Sums of squares for a spin-½ chain with XYY, XZX and XZ terms

Each site n ∈ ℤ has a spin ½, with Pauli matrices Xₙ, Yₙ, Zₙ, and

H = Σₙ [−XₙYₙ₊₁Yₙ₊₂ + XₙZₙ₊₁Xₙ₊₂ − 1.5 XₙZₙ₊₁].

Bound the ground-state energy per site, e, by writing H as a constant plus squares.

Bounds are rounded outwards (lower ones down, upper ones up). Gaps come from the printed numbers, unless stated otherwise.

Term by term, e ≥ −3.5. Anticommuting terms do better, with a term shared among its translates where that helps: (−1.5X₁Z₂ + X₂Z₃X₄)² = 3.25 and (−(1/3)X₁Y₂Y₃ − (1/3)X₂Y₃Y₄ − (1/3)X₃Y₄Y₅)² = 1/3, so e ≥ −√3.25 − √(1/3) ≥ −2.381.

A square A†A has a nonnegative mean, and a Pauli string's lies in [−1, 1]. Write ≃ for equality once summed over translates.
A = 1 − X₂Z₃ − X₁Y₂Y₃ + X₁Z₂X₃ has A†A = 4 − 4X₂Z₃ − 4X₁Y₂Y₃ + 4X₁Z₂X₃ ≃ 4 − 4X₁Z₂ − 4X₁Y₂Y₃ + 4X₁Z₂X₃.
B = 1 − X₁Z₂ − X₂Z₃ has B†B = 3 − 2X₁Z₂ − 2X₂Z₃ ≃ 3 − 4X₁Z₂.
The summand of H is then ≃ 0.25 A†A + 0.125 B†B − 1.375, so e ≥ −1.375.

A better choice:
C = 5 − X₁Z₂ − 5X₂Z₃ − 4X₁Y₂Y₃ + 4X₁Z₂X₃ has C†C = 83 − 8X₃ − 10X₁Z₂ − 82X₂Z₃ − 80X₁Y₂Y₃ + 80X₁Z₂X₃ ≃ 83 − 8X₁ − 92X₁Z₂ − 80X₁Y₂Y₃ + 80X₁Z₂X₃.
D = 10 + 2iX₁Y₂ − 4iX₂Y₃ − 10X₂Z₃ − 5X₃Z₄ has D†D = 245 + 80X₃ − 200X₂Z₃ − 100X₃Z₄ + 40X₁Z₂Z₃ − 40X₂Z₃Z₄ ≃ 245 + 80X₁ − 300X₁Z₂.
The summand of H is then ≃ 0.0125 C†C + 0.00117 D†D − 1.32415 + 0.0064 X₁ + 0.001 X₁Z₂, so e ≥ −1.32415 − 0.0064 − 0.001 = −1.33155.

Matrix-product states of bond dimension χ give e ≤ −1.273 (χ = 2), −1.275 (χ = 4) and −1.276 (χ = 16 to 32). From its unrounded means, the best has ⟨C†C⟩ = 2.0 and ⟨D†D⟩ = 22. With their weights these contribute 0.025 + 0.026 = 0.051 to its excess of about 0.056 over −1.33155, and the leftover strings the rest. The best product state found has −1.2500, which puts the correlation energy at about 0.0260. Gaps to −1.276 below are fractions of that.

A semidefinite program finds the best squares built from all strings, of limited length, in a window of sites, with leftover terms of H bounded by their size:

most factors | most sites spanned | window | strings | e ≥ | gap | time
1 | 1 | 4 | 13 | −3.5 | 86× | 0.02 s
1 | 1 | 12 | 37 | −3.5 | 86× | 0.03 s
2 | 2 | 4 | 40 | −1.491 | 827% | 0.03 s
2 | 2 | 10 | 112 | −1.451 | 673% | 0.4 s
2 | 3 | 6 | 100 | −1.295 | 73% | 0.3 s
3 | 3 | 4 | 112 | −1.311 | 135% | 0.2 s
3 | 3 | 6 | 208 | −1.292 | 62% | 3 s
2 | 3 | 10 | 184 | −1.290 | 54% | 2 s

So −1.290 ≤ e ≤ −1.276. The lower bound comes from the row (2, 3, 10), by a separate certificate that is not printed. The row (2, 3, 6) falls from −1.295 to −1.363 when the squares may not use YₙXₙ₊₁ anywhere, −1.359 without XₙZₙ₊₂, −1.359 without ZₙYₙ₊₁, −1.350 without XₙXₙ₊₁, −1.297 without Zₙ, −1.296 without Xₙ and −1.296 without YₙZₙ₊₁. Dropping ZₙXₙ₊₁ alone widens its unrounded gap by under 3%. Other strings, which it uses no more than these, were not tested.

uncertified mean | best row's optimum | trial state
XₙYₙ₊₁Yₙ₊₂ | −0.133 | −0.150
XₙZₙ₊₁Xₙ₊₂ | −0.523 | −0.545
XₙZₙ₊₁ | 0.600 | 0.588
Xₙ | −0.555 | −0.581